Quantum bond vibrations in a C₁₃H₁₁⁻ skeleton with one seven-membered ring and one eight-membered ring

In a Su–Schrieffer–Heeger model without Coulomb terms, 14 π electrons in all, each of spin ½, move on 13 carbon atoms, bonded along 1–2–3–4–5–6–7–8–1, 4–13–12–11–10–9–5. The one-electron matrix h has −t on each of the 14 bonds, and each t is the coordinate of its own untruncated oscillator, with the potential (t − 1)²/κ and the quantum ω. In units of an unstrained bond's hopping, κ = 0.8 and ω = 0.1. Enclose the ground energy E, counted from the free oscillators' zero-point energy.

Bounds are rounded outwards (lower ones down, upper ones up), and both terms of a bond's energy are rounded so as to lower it. The tables' gaps come from the printed numbers.

At t = 1, det(x + h) = x(x² − 2)(x⁵ − 2x⁴ − 4x³ + 7x² + 2x − 1)(x⁵ + 2x⁴ − 4x³ − 7x² + 4x + 5). The occupied Hückel levels are −2.271, −1.775, −1.552, −1.414, −1.119, −0.278, 0, which before rounding give −16.817. A Lewis structure that doubles 1–8, 3–4, 5–9, 6–7, 10–11, 12–13, at t = 1.8, gives E ≤ −6·2.8 = −16.8.

At any geometry the electrons' energy is at least −tr|X| + μ, with X = h − μ, and tr|X| ≤ tr(A + XA⁻¹X)/2 for every matrix A > 0. That is quadratic in the t's, so H lies above a set of softened harmonic oscillators. For μ = 0 and a diagonal A, each atom adds −A/2. A bond gains −ct², with c the mean of 1/A on its two atoms, and its ground energy is −c/(1 − κc) + (ω/2)(√(1 − κc) − 1).
A = 2.3, as in McClelland's bound, gives E ≥ −13·1.15 − 14(0.6667 + 0.0097) = −24.4196. Better, take A = 2.2 on the eleven atoms with two bonds and 2.6 on the two atoms with three bonds:
nine bonds of type 2–2: c = 5/11, 1 − κc = 7/11, energy −0.7143 − 0.0102
four bonds of type 2–3: c = 60/143, 1 − κc = 95/143, energy −0.6316 − 0.0093
one bond of type 3–3: c = 5/13, 1 − κc = 9/13, energy −0.5556 − 0.0084
So E ≥ −(11·2.2 + 2·2.6)/2 − 9·0.7245 − 4·0.6409 − 1·0.564 = −24.3481.

From above, relaxing the bonds to t = 1 + κp, with p the bond order, moves the levels to −3.29, −2.67, −2.37, −2.05, −1.69, −0.35, −0.12, at an elastic cost of 4.159. From the unrounded levels, that determinant gives E ≤ −20.955, and mixing in states with one phonon and one electron–hole pair gives E ≤ −21.014 (20 ms). The unrounded levels' HOMO–LUMO gap goes from 0.486 to 0.929. The tables give upper minus lower bound relative to the upper bound's gain over Hückel, here 4.197. The choice A = |X|, with μ at the Fermi level, makes the inequality exact at one geometry. At the relaxed one its diagonal is 1.92, 1.94, 1.87, 2.20, 2.20, 1.87, 1.94, 1.92, 1.89, 1.95, 1.92, 1.95, 1.89. The first two rows are worked above, and each later bound is a separate certificate with a full matrix A.
A | E ≥ | gap
a number | −24.4196 | 81%
by number of bonds | −24.3481 | 79%
|X| with every t ≈ 1.48 | no bound: the oscillators are unstable | undefined
|X| at the relaxed geometry | −21.268 | 6.1%
optimized (20 ms) | −21.248 | 5.6%

At the relaxed geometry the comparison potential touches the true one and is convex, so for classical nuclei that geometry is the global minimum (to 10⁻⁶ in energy). The optimized A leaves frequencies of 0.37, 0.37, 0.44, 0.44, 0.50, 0.57, 0.59, 0.64, 0.66, 0.74, 0.76, 0.77, 0.79, 0.82 times ω. Against the determinant it loses 0.293, 5.3% of that in the potential's minimum and 94.7% in zero-point energy, while the phonon admixture gains 0.059. Uncertified:
bonds | Hückel p | relaxed t | mean t in the lower bound
1–2, 7–8 | 0.67 | 1.56 | 1.52
1–8 | 0.57 | 1.44 | 1.46
2–3, 6–7 | 0.59 | 1.45 | 1.47
3–4, 5–6 | 0.62 | 1.52 | 1.49
4–5 | 0.32 | 1.20 | 1.23
4–13, 5–9 | 0.61 | 1.49 | 1.47
9–10, 12–13 | 0.64 | 1.52 | 1.51
10–11, 11–12 | 0.64 | 1.51 | 1.50

one change | range of relaxed t | E ≥, relaxed A | E ≥, optimized A | E ≤ | gap
ω = 0.03 | as above | −21.050 | −21.047 | −20.973 | 1.8%
ω = 0.3 | as above | −21.893 | −21.761 | −21.111 | 15%
ω = 0.5 | as above | −22.518 | −22.221 | −21.192 | 24%
ω = 1 | as above | −24.081 | −23.245 | −21.350 | 42%
κ = 0.1 | 1.03 to 1.07 | −17.378 | −17.377 | −17.342 | 6.7%
κ = 0.2 | 1.06 to 1.13 | −17.936 | −17.934 | −17.867 | 6.4%
κ = 0.3 | 1.09 to 1.20 | −18.492 | −18.489 | −18.392 | 6.2%
κ = 1.2 | 1.26 to 1.86 | unstable | −23.472 | −23.114 | 5.7%
κ = 1.5 | 1.30 to 2.12 | unstable | −25.187 | −24.695 | 6.2%